Ising model on the sodalite net, with J₁, J₂, J₃ and Y

The infinite sodalite net has sites (2,1,0), (1,2,0), (2,0,1), (0,2,1), (1,0,2), (0,1,2), repeated with periods (2,2,2), (2,−2,2) and (−2,2,2), with metric R² = x² + y² + z². Each site has a spin σ = ±1, and H = Σ J σᵢσⱼ + Σ Y σᵢσⱼσₖσₗ, counting each pair once, with couplings labelled by symmetry class. Y acts on every image of the square (2,0,−1), (2,−1,0), (2,1,0), (2,0,1) (1/2 per site).

class | R² | example | pairs per site
1 | 2 | (2,1,0) to (1,2,0) | 2
2 | 4 | (2,−1,0) to (2,1,0) | 1
3 | 6 | (1,2,0) to (2,0,1) | 4

Bound the ground-state energy per site, E₀, for (J₁, J₂, J₃, Y) = (−10, 4, 6, −1), (3, 1, 3, −1), (3, 2, 1, −1) and (−4, 2, 1, 1).

With spatial averages C = ⟨σᵢσⱼ⟩ and U = ⟨σᵢσⱼσₖσₗ⟩, the energy per site is E = 2J₁C₁ + J₂C₂ + 4J₃C₃ + (1/2)YU. An inequality that holds in every state of a small cluster can be averaged over all the cluster's symmetry images. That makes it a linear constraint on these moments in any configuration, periodic or not. Below, a, b, c, … are the values on a cluster's sites, in order, and brackets give the classes of their pairs. Each step adds a constraint that the last optimum violates, and minimizes E again. The steps were picked from a wider search, with the final certificate known.

For (−10, 4, 6, −1), E = −20C₁ + 4C₂ + 24C₃ − (1/2)U. Term by term, E ≥ −97/2 at the moments (C₁, C₂, C₃, U) = (1, −1, −1, 1).
On the triangle a (2,1,0), b (1,2,0), c (2,0,1) [ab, ac in class 1; bc in 3], ⟨(b+c−a)²⟩ = 3 − 4C₁ + 2C₃ ≥ 1, as the sum is odd, so L₁ = 1 − 2C₁ + C₃ ≥ 0. It was −2 at the last optimum; now linear programming gives E ≥ −57/2 at (0, −1, −1, 1).
On the equilateral triangle a (1,2,0), b (2,0,1), c (0,1,2) [all pairs in class 3], (a+b+c)² ≥ 1 gives L₂ = 1 + 3C₃ ≥ 0. It was −2; now E ≥ −115/6 at (1/3, −1, −1/3, 1).
On (2,−1,0), (2,1,0), (2,0,1) [ac, bc in 1; ab in 2], (a+b−c)² ≥ 1 gives L₃ = 1 − 2C₁ + C₂ ≥ 0. It was −2/3; now E ≥ −33/2 at (1/3, −1/3, −1/3, 1).
On a (2,0,−1), b (2,1,0), c (1,2,0), d (3,2,0), e (2,0,1) [ab, bc, bd, be in 1; ae, cd in 2; ac, ad, ce, de in 3], ⟨(a−b+c+d+e)²⟩ = 5 − 8C₁ + 4C₂ + 8C₃ ≥ 1, so L₄ = 1 − 2C₁ + C₂ + 2C₃ ≥ 0. It was −2/3; now E ≥ −83/6 at (1/3, 1/3, −1/3, 1).
The certificate is E + 83/6 = 6L₁ + (10/3)L₂ + 4L₄ + (1/2)(1 − U), in which no term is negative. From above, a search of periodic cells suggests σ = −1 only at (2,0,−3), (3,0,−2), (0,3,−2), (0,−2,−1), (0,2,−1), (1,−2,0), (−1,2,0), (1,2,0), (3,2,0), (0,−2,1), (0,2,1), (0,−1,2), (−1,0,2), (1,0,2), (0,1,2), (−2,0,3), (2,0,3), (2,−1,4), (−2,1,4), (2,1,4), (2,3,4), (2,0,5), (1,0,6), (0,1,6), with periods (4,4,0), (4,−4,0), (4,0,8) (48-site cell). Per cell 32 of 96, 16 of 48 and 128 of 192 pairs are antiparallel, which matches the optimum, so E₀ = −83/6.
Relative to the ordering energy (a uniformly random configuration’s energy minus this one’s), 83/6, the gap went 251%, 106%, 39%, 19%, 0, and dropping one constraint reopens it to 29% (L₁), 48% (L₂) or 19% (L₄). For general couplings the multipliers are −J₁ − J₂ on L₁, (J₁ − J₂ + 4J₃)/3 on L₂, J₂ on L₄ and −Y/2 on (1 − U). Varying Y alone, the proof holds for Y ≤ 0. Above 0 the structure is beaten by σ = −1 only at (3,2,0), (0,2,1), (1,0,2), (0,1,2), (0,3,2), (0,2,3), with periods (4,0,0), (0,4,0), (0,0,4) (12-site cell), with moments (1/3, 1/3, −1/3, −1/3).

For (3, 1, 3, −1), E = 6C₁ + C₂ + 12C₃ − (1/2)U. With L₁ to L₄, E ≥ −23/2 at (−1, −1, −1/3, 1).
On the sites of L₁, (a+b+c)² ≥ 1 gives L₅ = 1 + 2C₁ + C₃ ≥ 0. It was −4/3; now E ≥ −15/2 at (−1/3, −1, −1/3, 1).
On the sites of L₃, (a+b+c)² ≥ 1 gives L₆ = 1 + 2C₁ + C₂ ≥ 0. It was −2/3; now E ≥ −41/6 at (−1/3, −1/3, −1/3, 1).
On the sites of L₄, ⟨(a+b+c+d+e)²⟩ = 5 + 8C₁ + 4C₂ + 8C₃ ≥ 1, so L₇ = 1 + 2C₁ + C₂ + 2C₃ ≥ 0. It was −2/3; now E ≥ −37/6 at (−1/3, 1/3, −1/3, 1).
The certificate is E + 37/6 = (8/3)L₂ + 2L₅ + L₇ + (1/2)(1 − U). Take σ = −1 only at (0,−1,−2), (3,0,−2), (0,1,−2), (0,−2,−1), (−2,0,−1), (2,0,−1), (0,2,−1), (0,−2,1), (−2,0,1), (2,0,1), (0,2,1), (0,−1,2), (3,0,2), (0,1,2), (1,4,2), (1,−2,4), (2,−1,4), (−2,1,4), (2,1,4), (−1,2,4), (1,2,4), (3,2,4), (2,3,4), (1,0,6), with periods (4,4,0), (4,−4,0), (4,0,8) (48-site cell). Per cell 64 of 96, 16 of 48 and 128 of 192 pairs are antiparallel, which matches the optimum, so E₀ = −37/6.
Relative to the ordering energy, 37/6, the gap went 86%, 22%, 11%, 0, and dropping one constraint reopens it to 86% (L₂), 22% (L₅) or 11% (L₇). The simpler choice of σ = −1 only where y ≡ 1 mod 2 (6-site cell) has moments (−1/3, 1, −1/3, 1), so the certificate's nonzero term is L₇ = 2/3, and it lies 2/3 above the lower bound.

For (3, 2, 1, −1), E = 6C₁ + 2C₂ + 4C₃ − (1/2)U. With L₁ to L₇, E ≥ −7/2 at (−1/2, 0, 0, 1).
The certificate is E + 7/2 = L₅ + (1/2)L₆ + (3/2)L₇ + (1/2)(1 − U). Take σ = −1 only at (2,0,−1), (0,2,−1), (1,−2,0), (2,1,0), (−1,2,0), (2,3,0), (0,−2,1), (−2,0,1), (1,0,2), (3,0,2), (0,1,2), (0,3,2), with periods (4,4,0), (4,0,4), (0,4,4) (24-site cell). Per cell 36 of 48, 12 of 24 and 48 of 96 pairs are antiparallel, which matches the optimum, so E₀ = −7/2.
Relative to the ordering energy, 7/2, dropping one constraint reopens the gap to 29% (L₅), 29% (L₆) or 29% (L₇). For general couplings the multipliers are J₁ − J₂ on L₅, (J₁ + J₂ − 4J₃)/2 on L₆, (J₂ + 4J₃ − J₁)/2 on L₇ and −Y/2 on (1 − U). Varying Y alone, the proof holds for Y ≤ 0.

For (−4, 2, 1, 1), E = −8C₁ + 2C₂ + 4C₃ + (1/2)U. With L₁ to L₇, E ≥ −9/2 at (1/2, 0, 0, −1).
On the square a (2,0,−1), b (2,−1,0), c (2,1,0), d (2,0,1) [ab, ac, bd, cd in 1; ad, bc in 2; abcd in U], ⟨(1−a)(1+b)(1+c)(1−d) + (1+a)(1−b)(1−c)(1+d)⟩ = 2 − 8C₁ + 4C₂ + 2U, so L₈ = 1 − 4C₁ + 2C₂ + U ≥ 0. It was −2; now E ≥ −7/2 at (1/2, 0, 0, 1).
The certificate is E + 7/2 = 2L₁ + L₄ + (1/2)L₈. Take σ = −1 only at (3,2,0), (0,2,1), (1,0,2), (0,1,2), (0,3,2), (0,2,3), with periods (4,0,0), (0,4,0), (0,0,4) (12-site cell). Per cell 8 of 24, 4 of 12 and 32 of 48 pairs are antiparallel, and the moments are (1/3, 1/3, −1/3, −1/3), so E₀ = −7/2.
Relative to the ordering energy, 7/2, the gap went 29%, 0, and dropping one constraint reopens it to 57% (L₁), 19% (L₄) or 29% (L₈). The simpler choice of σ = +1 everywhere has moments (1, 1, 1, 1), so the certificate's nonzero term is L₄ = 2, and it lies 2 above the lower bound.

The searches whose results were kept took 0.8 s.